A ground-state bootstrap for a spin-½ chain with XZX, ZZ and X terms

Each site n ∈ ℤ has a spin ½, with Pauli matrices Xₙ, Yₙ, Zₙ, and

H = Σₙ [XₙZₙ₊₁Xₙ₊₂ + 0.5 ZₙZₙ₊₁ − 0.75 Xₙ].

Without a trial state, bound ⟨Zₙ⟩ and the energy per site, e, in every translation-invariant ground state.

Bounds are rounded outwards (lower ones down, upper ones up). Widths and percentages come from the printed bounds.

A ground state is stationary and no local operator A can lower its energy, so ⟨[H, A]⟩ = 0 and ⟨A†[H, A]⟩ ≥ 0. Here

[H, Xₙ] = 2i(0.5Zₙ₋₁Yₙ + 0.5YₙZₙ₊₁ + Xₙ₋₁YₙXₙ₊₁),
[H, Yₙ] = 2i(−0.75Zₙ − 0.5Zₙ₋₁Xₙ − 0.5XₙZₙ₊₁ + Xₙ₋₂Zₙ₋₁Zₙ − Xₙ₋₁XₙXₙ₊₁ + ZₙZₙ₊₁Xₙ₊₂),
[H, Zₙ] = 2i(0.75Yₙ − Xₙ₋₂Zₙ₋₁Yₙ − YₙZₙ₊₁Xₙ₊₂).

A semidefinite program over locally translation-invariant density matrices on four spins gives only ⟨Zₙ⟩ ≥ −1. Each line adds one equation, or the real part of one inequality, rescaled and with its strings translated to the origin. It was picked for its gain and brevity, from up to 12 violated ones tried at that step. Its value at the previous optimum and the program's new bound follow. Any last steps that gained almost nothing are left out.
- A = 2X₁ + iY₁ − 2X₁Z₂: ⟨15X₁ + 32Z₁ − 36Z₁Z₂ + 16X₁X₃ − 8Z₁Z₃ − 44X₁Z₂X₃ + 16Z₁Z₂Z₃⟩ ≥ 8 (was −92.00), and now ⟨Zₙ⟩ ≥ −0.628.
- A = X₁ + iX₁Y₂ − 2X₁Z₂: ⟨15X₁ + 11Z₁ + 2X₁Z₂ + 14Z₁X₂ − 24Z₁Z₂ + 4X₁X₂X₃ − 28X₁Z₂X₃ + 4X₁Z₂Z₃ + 4Z₁Z₂X₃ + 8Z₁Z₂Z₃⟩ ≥ 12 (was 4.64), and now ⟨Zₙ⟩ ≥ −0.550.
- A = Y₁: ⟨3Z₁ + 2X₁Z₂ + 2Z₁X₂ + 4X₁X₂X₃ − 4X₁Z₂Z₃ − 4Z₁Z₂X₃⟩ = 0 (was −4.14), and now ⟨Zₙ⟩ ≥ −0.530.
- A = X₁Y₂X₃: ⟨4X₁ + 3X₁Z₂X₃ − 2X₁Y₂Y₃Z₄ − 2Z₁Y₂Y₃X₄⟩ = 0 (was −2.57), and now ⟨Zₙ⟩ ≥ −0.512.

Starting afresh from ⟨Zₙ⟩ ≤ 1:
- A = X₁ − iY₁ + 2X₁Z₂: ⟨15X₁ − 16Z₁ − 24Z₁Z₂ − 8X₁X₃ − 8Z₁Z₃ − 32X₁Z₂X₃ − 8Z₁Z₂Z₃⟩ ≥ 8 (was −56.00), and now ⟨Zₙ⟩ ≤ 0.586.
- A = X₁Y₂X₃: ⟨4X₁ + 3X₁Z₂X₃ − 2X₁Y₂Y₃Z₄ − 2Z₁Y₂Y₃X₄⟩ = 0 (was −1.50), and now ⟨Zₙ⟩ ≤ 0.557.
- A = 2X₂ − iY₂ + 2Z₁X₂: ⟨15X₁ − 32Z₁ − 36Z₁Z₂ − 16X₁X₃ − 8Z₁Z₃ − 44X₁Z₂X₃ − 16Z₁Z₂Z₃⟩ ≥ 8 (was 7.38), and now ⟨Zₙ⟩ ≤ 0.555.

Starting afresh from e ≤ 1.329:
- A = Z₁Y₂ + iZ₁Z₂: ⟨6X₁ − 3X₁X₂ + 4X₁Z₂ + 4Z₁X₂ − 2Z₁Z₂ − 14X₁Z₂X₃ + 4X₁Z₂X₃X₄⟩ ≥ 3 (was −20.78), and now e ≤ 0.488.
- A = 2X₁ − X₁Z₂ − iY₁Z₂: ⟨9X₁ + 16Z₁ − 6Z₁X₂ − 24Z₁Z₂ − 8Z₁Z₃ − 32X₁Z₂X₃ + 8Z₁Z₂Z₃ + 8Z₁X₂Z₃X₄⟩ ≥ 8 (was −36.28), and now e ≤ 0.161.
- A = 2X₁Y₂ + 2iX₁Z₂ − iY₁Y₂: ⟨15X₁ − 10Z₁ + 22Z₁X₂ − 18Z₁Z₂ + 4Z₁X₃ − 28X₁Z₂X₃ + 8Z₁Z₂X₃ − 4Z₁Z₂Z₃ + 8Z₁Z₃X₄ − 8Z₁X₂Z₃X₄⟩ ≥ 12 (was −15.79), and now e ≤ 0.105.

The state may be averaged over complex conjugation and over the Pauli strings that commute with H, which settles many equations. With the remaining ones that fit the window (for single strings A within it), and the inequalities of all A on k adjacent spins, the bounds are as follows. Widths are those of e, relative to the estimate |e| ≈ 1.29655 from the trial state below.

spins | k | equations | ⟨Zₙ⟩ | e | width / |e| | time
3 | 1 | 1 | −0.754 to 0.749 | −1.333 to 0.415 | 135% | 0.06 s
4 | 2 | 6 | −0.453 to 0.419 | −1.329 to −0.291 | 80% | 0.1 s
5 | 3 | 28 | −0.220 to −0.188 | −1.29775 to −1.259 | 3.0% | 2 s
6 | 3 | 120 | −0.218 to −0.199 | −1.297 to −1.273 | 1.9% | 31 s

A matrix-product state of bond dimension 32 has ⟨Zₙ⟩ = −0.2132 and proves e ≤ −1.29655. On five spins:

conditions | ⟨Zₙ⟩
equations only | −0.862 to 0.703
equations, k = 1 | −0.478 to 0.507
equations, k = 2 | −0.332 to 0.334
equations, k = 3 | −0.220 to −0.188
e ≤ −1.29655 only | −0.246 to −0.180
equations, k = 3, e ≤ −1.29655 | −0.2176 to −0.2076

The interval from commutators, of width 0.032, is 2.1 times narrower than the one from the trial energy, of width 0.066. On five spins positivity alone gives e ≥ −1.29824, and commutators raise that to −1.29775, closing about 29% of its gap to −1.29655. Without a trial state, the best bounds are −0.218 ≤ ⟨Zₙ⟩ ≤ −0.199 and −1.297 ≤ e ≤ −1.273. They come from the first table's row for six spins. The programs' certificates are not printed.